The best order of 7 unequal ions on a ring

7 classical particles move on a circle of radius 1: 2 of kind A (charge q = 1), 2 of kind B (charge q = 2), 1 of kind C (charge q = 3) and 2 of kind D (charge q = 6). A pair at chord distance r adds qq′/r. Find the order in the ground state, and enclose its energy E₀.

Bounds, including the cost of other orders, are rounded outwards (lower ones down, upper ones up), and the closest rival's energy down and its slack up. Percentages come from the printed bounds.

Clusters first. Each pair is best off diametrically opposite, which gives AA 1 × 0.5, AB 4 × 1, AC 2 × 1.5, AD 4 × 3, BB 1 × 2, BC 2 × 3, BD 4 × 6, CD 2 × 9, DD 1 × 18. So E₀ ≥ 87.5. The sum of a triple's three such pair energies has the minimum (certified as below) AAB 2.859 (×2), AAC 3.954 (×1), AAD 7.158 (×2), ABB 4.569 (×2), ABC 6.228 (×4), ABD 11.073 (×8), ACD 14.895 (×4), ADD 26.110 (×2), BBC 9.206 (×1), BBD 15.816 (×2), BCD 20.409 (×4), BDD 33.750 (×2), CDD 41.122 (×1). Each pair lies in 5 triples, and dividing the total by 5 gives E₀ ≥ 97.90. The 35 clusters of 4, divided by 10, give 106.21. The 21 clusters of 5, divided by 10, give 113.41.

In a fixed cyclic order a pair's angle θ stays between 0 and 2π, and with r = 2 sin(θ/2) its energy has a second derivative of at least (1/8)qq′. Under shifts δ with Σqδ = 0, the pairs' Taylor terms ½ × (1/8)qq′(δ − δ′)² add up to (21/16)Σqδ², as Σq = 21. So trial angles with net torques G (per radian) bound their whole order by E ≥ E_trial − Σ (4/21)G²/q. Take ACADBBD at 0, 40.8, 81.5, 135.7, 199.3, 242.3, 305.9 degrees. For each later particle, a row gives the distance, the pair energy and the torque on that particle, each calculated from the angles.
A₁ | 0.697, 4.303271, 5.7856 | 1.306, 0.765979, 0.4445 | 1.852, 3.239041, 0.6593 | 1.972, 1.014353, −0.0862 | 1.712, 1.168475, −0.3531 | 0.91, 6.596772, −6.4595
C₂ | 0.696, 4.313394, 5.8147 | 1.473, 12.216849, 5.6072 | 1.965, 3.053589, 0.2899 | 1.965, 3.053589, −0.2899 | 1.473, 12.216849, −5.6072
A₃ | 0.911, 6.58552, 6.4346 | 1.713, 1.16786, 0.3522 | 1.972, 1.014203, 0.0858 | 1.852, 3.240194, −0.6611
D₄ | 1.054, 11.386154, 9.182 | 1.604, 7.48339, 2.789 | 1.993, 18.066026, 0.7744
B₅ | 0.733, 5.457008, 6.9267 | 1.604, 7.48339, 2.789
B₆ | 1.054, 11.386154, 9.182
particle | G | slack
A₁ | 0.0094 | 1.7×10⁻⁵
C₂ | −0.0291 | 5.4×10⁻⁵
A₃ | 0.0477 | 0.00043
D₄ | −0.0443 | 6.2×10⁻⁵
B₅ | 0.0222 | 4.7×10⁻⁵
B₆ | −0.0235 | 5.3×10⁻⁵
D₇ | 0.0176 | 9.8×10⁻⁶
The rows' pair energies sum to 17.087891 + 34.85427 + 12.007777 + 36.93557 + 12.940398 + 11.386154. The minimum for ACADBBD is therefore in [125.21138, 125.21207].

trial for ACADBBD | lower | upper | gap/E₀
equal spacing | 108 | 128 | 16%
equilibrium rounded to 5° | 124.64 | 125.27 | 0.50%
equilibrium rounded to 1° | 125.199 | 125.215 | 0.013%
equilibrium rounded to 0.1° | 125.21138 | 125.21207 | 0.00055%
Measured from the final upper bound, the cluster bounds leave 30%, 22%, 15% and 9.4%.

The closest rival, ABDACBD, taken at 0, 35.2, 98.8, 152.9, 193.6, 242.5, 306.2, has the torques 0.012, −0.008, 0.018, −0.021, 0.059, −0.036, −0.024, so it can't go below its energy less its slack, 125.2277 − 0.0005 = 125.2272. Certifying all 48 orders (up to rotation and reflection) at their equilibria, in interval arithmetic, took 0.08 s. The table has the lowest 14 and the highest two.
rank | order | spacings, each to the nearest degree | E, at least
1 | ACADBBD | 41, 41, 54, 64, 43, 64, 54 | 125.21200
2 | ABDACBD | 35, 64, 54, 41, 49, 64, 54 | 125.2277
3 | ABDBCAD | 35, 64, 64, 49, 41, 54, 54 | 125.2283
4 | AADBCBD | 28, 54, 64, 49, 49, 64, 54 | 125.2660
5 | ACBBDAD | 41, 48, 42, 63, 56, 56, 54 | 125.3026
6 | ABCBDAD | 34, 48, 49, 64, 56, 56, 53 | 125.313
7 | ABCADBD | 34, 48, 41, 54, 65, 65, 53 | 125.314
8 | ABCDABD | 34, 48, 71, 54, 35, 64, 53 | 125.332
9 | ABCDBAD | 34, 48, 71, 64, 35, 54, 53 | 125.334
10 | ABBDACD | 34, 42, 63, 54, 41, 72, 53 | 125.338
11 | ABBDCAD | 34, 42, 63, 72, 41, 54, 53 | 125.340
12 | ABADBCD | 34, 34, 53, 64, 50, 72, 53 | 125.345
13 | AADBBCD | 28, 54, 63, 42, 48, 71, 54 | 125.359
14 | ABDBDAC | 34, 63, 65, 65, 54, 40, 39 | 125.391
47 | AABBDDC | 25, 32, 41, 63, 91, 71, 38 | 126.145
48 | AABCDDB | 25, 32, 47, 71, 91, 62, 32 | 126.185
The first equilibrium's energy is at most 125.21201. So 125.21200 ≤ E₀ ≤ 125.21201, and the ground state is ACADBBD. Any inequivalent order costs at least 0.015 more, about 0.012% of E₀.